Ground state of a quantum graph with one independent loop and four Dirichlet ends

The wires are AC, CE, CF, EJ, FG, FH, HI, AO, BO, EO, JO of length 1; AB, BD, HJ of length 2. On each, the Hamiltonian is −d²/dx². At an end marked O, ψ = 0. At the vertices A to J, ψ is continuous and its outgoing slopes add up to zero. Bound the lowest level λ₁.

Bounds are rounded outwards (lower ones down, upper ones up), and the tabulated energies are rounded up. Gaps come from the printed bounds.

The total length is 17, and cutting BD, FG or HI would isolate a part from O, so rearrangement onto an interval with one free end gives λ₁ ≥ π²/1156 ≥ 0.00853.

The torsion function w solves −w″ = 1. Its vertex values, named after the vertices, obey Σ(own − neighbour's)/ℓ = Σℓ/2, summed over a vertex's wires, of lengths ℓ:

5A − B − 2C = 4
−A + 4B − D = 5
−2A + 6C − 2E − 2F = 3
−B + D = 2
−2C + 6E − 2J = 3
−2C + 6F − 2G − 2H = 3
−2F + 2G = 1
−2F + 5H − 2I − J = 4
−2H + 2I = 1
−2E − H + 5J = 4

So (A, B, C, D, E, F, G, H, I, J) = (1594, 1516, 2383, 2360, 1559, 3363, 3574, 3499, 3710, 1661)/422.

wire | ℓ | w, with x from the first end | maximum | ∫w | ∫w²
AB | 2 | 797/211 + 383x/422 − x²/2 | 4.189 at x = 383/422 | 8.036 | 32.34
AC | 1 | 797/211 + 500x/211 − x²/2 | 5.647 at C | 4.795 | 23.29
BD | 2 | 758/211 + 2x − x²/2 | 5.592 at D | 9.852 | 49.24
CE | 1 | 2383/422 − 613x/422 − x²/2 | 5.647 at C | 4.754 | 22.92
CF | 1 | 2383/422 + 1191x/422 − x²/2 | 7.969 at F | 6.891 | 47.94
EJ | 1 | 1559/422 + 313x/422 − x²/2 | 3.969 at x = 313/422 | 3.898 | 15.20
FG | 1 | 3363/422 + x − x²/2 | 8.469 at G | 8.303 | 68.95
FH | 1 | 3363/422 + 347x/422 − x²/2 | 8.307 at x = 347/422 | 8.214 | 67.47
HI | 1 | 3499/422 + x − x²/2 | 8.791 at I | 8.625 | 74.41
HJ | 2 | 3499/422 − 497x/422 − x²/2 | 8.291 at H | 12.894 | 86.34
AO | 1 | 797/211 − 1383x/422 − x²/2 | 3.777 at A | 1.972 | 5.08
BO | 1 | 758/211 − 1305x/422 − x²/2 | 3.592 at B | 1.880 | 4.61
EO | 1 | 1559/422 − 674x/211 − x²/2 | 3.694 at E | 1.930 | 4.87
JO | 1 | 1661/422 − 725x/211 − x²/2 | 3.936 at J | 2.051 | 5.50

For a positive function, the least value of −w″/w is a lower bound (Barta), so λ₁ ≥ 1/max w ≥ 0.1137. As a trial state, w gives λ₁ ≤ ∫w/∫w² ≈ 84.10/508.2, at most 0.1655.

Grounding one more vertex (ψ = 0 there) gives a lowest level of at most λ₂. The new torsion function peaks at 59/8 for A, 8.442 for B, 235/46 for C, 415/48 for D, 6.699 for E, 5.042 for F, 5.261 for G, 5.187 for H, 5.338 for I and 6.328 for J. With F grounded it has A = 1169/550, B = 1673/550, C = 493/275, D = 2773/550, E = 482/275, G = 1/2, H = 1277/550, I = 776/275, J = 1081/550 and peaks at D, so Barta gives λ₂ ≥ 0.198.

With more digits, the energy of w is 84.096/508.16 ≈ 0.16549, and its variance is 17/508.16 − 0.16549² ≈ 0.00607. Temple's bound is 0.16549 − 0.00607/(0.198 − 0.16549), which leaves nothing. Each further step solves −v″ = w and replaces w by v. The table gives its energy and variance, and Temple's bound both with λ₂ ≥ 0.198 and with λ₂ ≥ 0.29, which an exact count of levels proves.

step | upper | variance | lower, with 0.198 | with 0.29 | smaller gap/upper | time so far
1 | 0.1655 | 0.00607 | no bound | 0.1167 | 29% | <1 ms
2 | 0.15715 | 0.000354 | 0.1484 | 0.1544 | 1.7% | 2 ms
3 | 0.155548 | 8.4×10⁻⁵ | 0.15356 | 0.15492 | 0.40% | 4 ms
4 | 0.155111 | 2.35×10⁻⁵ | 0.15456 | 0.15493 | 0.12% | 7 ms

With the bound on λ₂ at 1.87 times the last energy, this converges slowly. On a wire of length ℓ, a solution of energy k² is fixed by its end values, which allows an exact count. The number of levels below k² is Σ⌊kℓ/π⌋ plus the number of negative Gaussian pivots of the vertex matrix with diagonal Σ cot kℓ and off-diagonals −1/sin kℓ.

Here every kℓ is below π, so only the pivots count.

k | pivots, A to J | count
0.3936 | 5.81, 4.06, 5.96, 0.497, 6.06, 5.84, 1.24, 3.56, 0.498, 0.0014 | 0
0.3937 | 5.81, 4.06, 5.95, 0.497, 6.06, 5.84, 1.24, 3.56, 0.498, −0.0057 | 1

The count alone gives 0.154920 ≤ λ₁ ≤ 0.155000. The iteration's best lower bound is sharper, so in all 0.15493 ≤ λ₁ ≤ 0.155000.